Bottom of the lowest band, from local energies, in a face-centred cubic lattice with space group F4₁32

A particle in the infinite continuum has H = −∇² + V, where

V = −3 C₁ + 0.6 C₂
C₁ = cos x cos y cos z + sin x sin y sin z
C₂ = cos 4x cos 2y − cos 4x cos 2z + cyclic

Lengths are in units of a/2π and energies of (2πħ/a)²/2m, for a cube of side a. Reciprocal vectors G = (h, j, l) have integer entries that are all even or all odd, and |G|² = h² + j² + l². Bound the least energy E₀, which is measured from V's mean. “+ cyclic” adds the two images, under x → y → z → x, of all the terms before it in its sum.

Bounds are rounded outwards (lower ones down, upper ones up). Percentages come from the printed numbers.

Term by term V ≥ −(3×2 + 0.6×6) = −9.6, and subdividing the cell proves V ≥ v = −3.01. To improve on E₀ ≥ −3.01, write H = (∇ + ∇S)†·(∇ + ∇S) + ε, with S real and periodic. Here ε = V + ∇²S − |∇S|² is the local energy of exp(−S). The first term is nonnegative and annihilates exp(−S), so min ε ≤ E₀ ≤ max ε (Barta).

Build S from C₁ and C₂. Each symmetrized wave C below has −∇²C = tC, so its coefficient in ∇Cᵢ·∇Cⱼ is that in CᵢCⱼ times (tᵢ + tⱼ − t)/2.

wave | t | size at most
C₁ | 3 | 2
C₂ | 20 | 6
C₃ = cos(2x + 2y) + cos(2x − 2y) + cyclic | 8 | 6
C₄ = sin 2x sin 2y sin 2z | 12 | 1
C₅ = cos 4x + cos 4y + cos 4z | 16 | 3
C₆ = cos 4x cos 2y cos 2z + cyclic | 24 | 3
C₇ = cos(4x + 4y) + cos(4x − 4y) + cyclic | 32 | 6
C₈ = cos 5x cos 3y cos z − sin 5x sin y sin 3z + cyclic | 35 | 6
C₉ = sin 5x sin 3y sin z − cos 5x cos y cos 3z + cyclic | 35 | 6
C₁₀ = cos 6x cos 2y + cos 6x cos 2z + cyclic | 40 | 6
C₁₁ = cos 4x cos 4y cos 4z | 48 | 1
C₁₂ = cos 6x cos 4y cos 2z + cos 6x cos 2y cos 4z + cyclic | 56 | 6
C₁₃ = cos 8x + cos 8y + cos 8z | 64 | 3
C₁₄ = cos 8x cos 2y cos 2z + cyclic | 72 | 3
C₁₅ = cos(6x + 6y) + cos(6x − 6y) + cyclic | 72 | 6
C₁₆ = cos 8x cos 4y + cos 8x cos 4z + cyclic | 80 | 6

C₁² = 1/4 + (1/8) C₃ + (1/4) C₄, so |∇C₁|² = 3/4 − (1/8) C₃ − (3/4) C₄
C₁C₂ = (1/4) C₈ + (1/4) C₉, so ∇C₁·∇C₂ = −(3/2) C₈ − (3/2) C₉
C₂² = 3/2 − (3/4) C₃ + (1/2) C₅ + 2 C₆ − (1/2) C₇ − (1/2) C₁₀ − 3 C₁₁ + C₁₂ + (1/2) C₁₃ − C₁₄ − (1/4) C₁₅ + (1/4) C₁₆, so |∇C₂|² = 30 − 12 C₃ + 6 C₅ + 16 C₆ − 2 C₇ + 12 C₁₁ − 8 C₁₂ − 6 C₁₃ + 16 C₁₄ + 4 C₁₅ − 5 C₁₆

For S = s₁C₁ + s₂C₂, ε has mean −0.75 s₁² − 30 s₂², and its terms include C₁ times −3 − 3 s₁ and C₂ times 0.6 − 20 s₂.

The coefficients −1 and 0.03 would make ∇²S cancel V. Taking just that, S = −C₁ + 0.03 C₂ gives
ε = −0.777 + 0.1358 C₃ + 0.75 C₄ − 0.0054 C₅ − 0.0144 C₆ + 0.0018 C₇ − 0.09 C₈ − 0.09 C₉ − 0.0108 C₁₁ + 0.0072 C₁₂ + 0.0054 C₁₃ − 0.0144 C₁₄ − 0.0036 C₁₅ + 0.0045 C₁₆.
The waves add up to at most 2.8770 in size, so E₀ ≥ −3.654, which is no better than v.

Tuned for the true minimum, S = −0.72 C₁ + 0.028 C₂ gives
ε = −0.41232 − 0.84 C₁ + 0.04 C₂ + 0.074208 C₃ + 0.3888 C₄ − 0.004704 C₅ − 0.012544 C₆ + 0.001568 C₇ − 0.06048 C₈ − 0.06048 C₉ − 0.009408 C₁₁ + 0.006272 C₁₂ + 0.004704 C₁₃ − 0.012544 C₁₄ − 0.003136 C₁₅ + 0.00392 C₁₆.
Subdivision proves −0.986 ≤ ε ≤ 0.85 everywhere.

Since min ε is concave in S, it can be maximized numerically, and then proved by subdivision. The listed waves join S in order of their terms' sizes in the last ε above. The shortfall is measured from the upper end of −0.6756 ≤ E₀ ≤ −0.6755, which Ritz's method and a Schur complement give in 542 fully symmetric functions (the ground state is positive, so it has that symmetry).

waves in S | rounded coefficients of C₁, C₂ | E₀ ≥ | relative shortfall | time
C₁ and C₂ | −0.72, 0.028 | −0.986 | 46% | 1.4 s
+ C₃, C₄ | −0.80, 0.028 | −0.830 | 23% | 0.6 s
+ C₆, C₈, C₉ | −0.86, 0.029 | −0.744 | 10% | 0.8 s
+ C₅, C₁₂, C₁₄, C₁₅, C₁₆ | −0.88, 0.029 | −0.727 | 7.6% | 1.3 s
+ C₇, C₁₀, C₁₁, C₁₃ | −0.87, 0.029 | −0.720 | 6.6% | 1.3 s

Add one wave to C₁ and C₂ and optimize again, for six of the 14 others. C₃ with a rounded coefficient of −0.010 gives E₀ ≥ −0.960 (removing 8.4% of the shortfall), C₄ with 0.017 gives −0.856 (42%), C₆ with 0.0019 gives −0.971 (4.8%), C₈ with −0.0030 gives −0.911 (24%), C₉ with 0.0017 gives −0.942 (14%) and C₁₂ with −0.00064 gives −0.935 (16%).

Second-order perturbation theory gives −3²×(1/4)/3 − 0.6²×(3/2)/20 ≈ −0.7770, which is provably too low, by about 15% of |E₀|.